He⁺ at the tip of a cone, m = 1: a lower bound from the local energy, built term by term

An electron moves at distance r from a nucleus of charge 2 fixed at the origin. A hard wall confines it to z ≥ 0.8r. E is the lowest level with angular momentum 1 about the z axis. In atomic units
  H = −∇²/2 + V, with V = −2/r.
A large variational calculation gives E ≈ −0.0476885 (computed), and the continuum for this symmetry starts at 0. The task is to prove a lower bound without a basis set.

The configurations are |z| ≤ r with z ≥ 0.8r. The lowest state is unique and has no nodes beyond those that its symmetry forces, so it is χ times a function of r and z, where χ = x + iy. As ∇²χ = 0, ∇²(χf) = χΔf, where Δf = ∇²f + 2∇χ·∇f/χ. Then
  |∇r|² = 1, |∇z|² = 1, ∇r·∇z = z/r, Δr = 4/r, Δz = 0.

The local energy of φ = χ exp(−S) is
  W = Hφ/φ = V + ΔS/2 − |∇S|²/2.
For any state ψ of this form, integration by parts gives ⟨ψ|H − W|ψ⟩ = ∫|∇ψ − ψ∇φ/φ|²/2 ≥ 0, so E ≥ inf W (Barta's inequality). Here S must be finite inside the region. It may have cusps, but no kink across a surface, which would add a delta function to W. W is concave in the coefficients of S, so optimizing them is a convex problem with one constraint for each configuration, and only a few constraints are active. Adding a multiple of f to S changes W at the rate Δf/2 − ∇S·∇f. It can raise the best bound by at most its coefficient times the sum of these rates, weighted by the active constraints' Lagrange multipliers. Limits are for ε → 0⁺. Where W diverges, the constraint is that its leading coefficient is not negative, and the rates are those of that coefficient. The rates use the printed coefficients. Multipliers and optimized values are only computed. The multipliers add up to 1, apart from those where W diverges, and negligible ones are left out. “Proved” means that W ≥ the bound, with its denominators cleared, was verified rigorously for all configurations by Bernstein subdivision. Proved bounds are rounded down, and the gaps and their percentages come from the bounds and E as printed.

Start with S = αr + β ln(r) + γ ln(z − 0.8r), for which
  W = 3β/(2r²) + 2(α − 1)/r − 8γ/(5r(z − 0.8r)) − (25γ² + 41γ)/(50(z − 0.8r)²) + 4γz/(5r(z − 0.8r)²) − (β/r + α − 0.8γ/(z − 0.8r))²/2 − γz(β/r + α − 0.8γ/(z − 0.8r))/(r(z − 0.8r)).
With γ = −1, β = −2 and α = 0.37, E ≥ −0.075 is proved, which leaves a gap of 0.027 to the computed E.
At the optimum, the active constraints are:
  (1) r = 14.4, z = 14.4 (along +z): multiplier 0.9592
  (2) r = 6.6, z = 6.6 (along +z): multiplier 0.04
  (3) r = 1.5, z = 1.5 (along +z): multiplier 0.0008
  (4) r = 50, z = 40 + ε (at the wall, at 37° to +z): ε²W → −9γ²/50 − 9γ/50, multiplier 0.33
Constraint (1) lies on z = r, where
  W = (3β − 17γ)/(2r²) + 2(α − 1)/r − (β/r + γ/r + α)²/2.

Each new term comes from a scan of simple ones, with constants sized from the variational wave function. Every candidate in turn is added, with all the coefficients roughly optimized, and one is picked by how much of the gap it closes, with a penalty for a long Δf. The other candidates shown are sampled afterwards, favouring those that gain, but leaving out any that beat it or nearly tie. Pairs of the candidates shown are tried too, though some may be skipped. A pair is kept only if it looks clearly better than those tried that include the term picked and have no tiny coefficient. The search also tries dropping a term that it added earlier, or changing any constant in it. These tries are reported only when they are adopted.

Round 1. About 45 candidates are tried for a term δf, including these:
  f = ln(r + z), Δf = 2/(r(r + z)).
  f = z/r, Δf = −4z/r³.
  f = z/(500 + r²), Δf = 8r²z/(500 + r²)³ − 14z/(500 + r²)².
  f = z/(200 + r²), Δf = 8r²z/(200 + r²)³ − 14z/(200 + r²)².
With all the coefficients optimized again:
  f | rates at (1), (2), (3), (4) | weighted sum | best δ | bound
  ln(r + z) | −0.0088, 0.024, 1.3, 0 | −0.0064 | −6.9 | −0.0483
  z/r | −0.0096, −0.046, −0.89, 0 | −0.012 | −3.6 | −0.0486
  z/(500 + r²) | −0.00026, −0.000019, 0.0032, 0 | −0.00025 | −170 | −0.0498
  z/(200 + r²) | −0.00042, −0.00048, 0.0076, 0 | −0.00042 | −110 | −0.0516
Keep ln(r + z), so that S = αr + β ln(r) + γ ln(z − 0.8r) + δ ln(r + z).
With δ = −7, γ = −1, β = 3.57 and α = 0.3105, E ≥ −0.04829 is proved, which leaves a gap of 0.00060.
At the optimum, the active constraints are:
  (1) r = 21.7, z = 19.9 (at 24° to +z): multiplier 0.8
  (2) r = 13.8, z = 12.7 (at 23° to +z): multiplier 0.16
  (3) r = 1/ε, z = 1/ε (far away, along +z): W → −α²/2, multiplier 0.04
  (4) r = 50, z = 40 + ε (at the wall, at 37° to +z): ε²W → −9γ²/50 − 9γ/50, multiplier 0.073

Round 2. About 40 candidates are tried for a term ηf, including these:
  f = z⁴/r⁴, Δf = 12z²/r⁴ − 28z⁴/r⁶.
  f = r² − z², Δf = 8. It makes εW → −200η² at r = 1/ε, z = 1/ε − 50, so η = 0.
  f = ln(2000 + z²), Δf = 2/(2000 + z²) − 4z²/(2000 + z²)².
  f = z³/r³, Δf = 6z/r³ − 18z³/r⁵.
  f = z³/r², Δf = 6z/r² − 14z³/r⁴.
With all the coefficients optimized again:
  f | rates at (1), (2), (3), (4) | weighted sum | best η | bound
  z⁴/r⁴ | 0.0024, 0.0039, 0, 0 | 0.0025 | 0.21 | −0.04783
  ln(2000 + z²) | 0.00014, 0.0021, 0, 0 | 0.00045 | no gain (meaning under about 1% of what is left to gain)
  z³/r³ | 0.0015, 0.0021, 0, 0 | 0.0015 | 0.37 | −0.04781
  z³/r² | 0.021, 0.15, −0.31, 0 | 0.028 | 0.0031 | −0.04824
Keep z³/r³, so that S = αr + β ln(r) + γ ln(z − 0.8r) + δ ln(r + z) + ηz³/r³.
With η = 0.37, δ = −8.903, γ = −1, β = 5.436 and α = 0.3092, E ≥ −0.04781 is proved, which leaves a gap of 0.00012.
At the optimum, the active constraints are:
  (1) r = 22.1, z = 19.8 (at 26° to +z): multiplier 0.56
  (2) r = 20, z = 20 (along +z): multiplier 0.22
  (3) r = 28, z = 28 (along +z): multiplier 0.17
  (4) r = 9.7, z = 8.7 (at 26° to +z): multiplier 0.05
  (5) r = 50, z = 40 + ε (at the wall, at 37° to +z): ε²W → −9γ²/50 − 9γ/50, multiplier 0.05

Round 3. About 40 candidates are tried for a term ζf, including these:
  f = 1/(0.5 + r − z), Δf = −16/(r(1 + 2r − 2z)³).
  f = z²/r, Δf = 2/r − 6z²/r³.
  f = ln(0.5 + r − z), Δf = 4/(r(0.5 + r − z)) − 2/(0.5 + r − z)² + 2z/(r(0.5 + r − z)²).
  f = z²/(20 + r)², Δf = 2/(20 + r)² − 16z²/(r(20 + r)³) + 6z²/(20 + r)⁴.
With all the coefficients optimized again:
  f | rates at (1), (2), (3), (4), (5) | weighted sum | best ζ | bound
  1/(0.5 + r − z) | 0.016, −0.4, −0.29, 0.089, 0 | −0.12 | −0.0016 | −0.047778
  z²/r | 0.078, −0.19, −0.22, 0.49, 0 | −0.011 | no gain
  ln(0.5 + r − z) | −0.030, 0.2, 0.14, −0.088, 0 | 0.047 | 0.0030 | −0.047787
  z²/(20 + r)² | 0.00086, −0.0025, −0.0027, 0.0065, 0 | −0.00020 | no gain
Keep 1/(0.5 + r − z), so that S = αr + β ln(r) + γ ln(z − 0.8r) + δ ln(r + z) + ηz³/r³ + ζ/(0.5 + r − z).
With ζ = −0.0015, η = 0.43, δ = −9.19, γ = −1, β = 5.735 and α = 0.3083, E ≥ −0.04778 is proved, which leaves a gap of 0.000092.

So far, S = 0.3083r + 5.735 ln(r) − ln(z − 0.8r) − 9.19 ln(r + z) + 0.43z³/r³ − 0.0015/(0.5 + r − z)
gives E ≥ −0.04778. The gap is 0.34% of the first one, and 0.19% of the binding energy. Optimized, all the terms give −0.047778, and leaving out one that was added earlier would give:
  without ln(r + z): −0.0501
  without z³/r³: −0.04826

The search went further. Those steps are left out, as each gained little or was not proved, but they did lead to a better bound. The best one proved is E ≥ −0.047764, which leaves a gap of 0.000076, and comes from
  S = 0.3088r + 5.892 ln(r) − 0.9999 ln(z − 0.8r) − 9.32 ln(r + z) + 0.47z³/r³ − 0.002/(0.5 + r − z) + 8/(50 + r + z) − 0.01/(2 + r − z).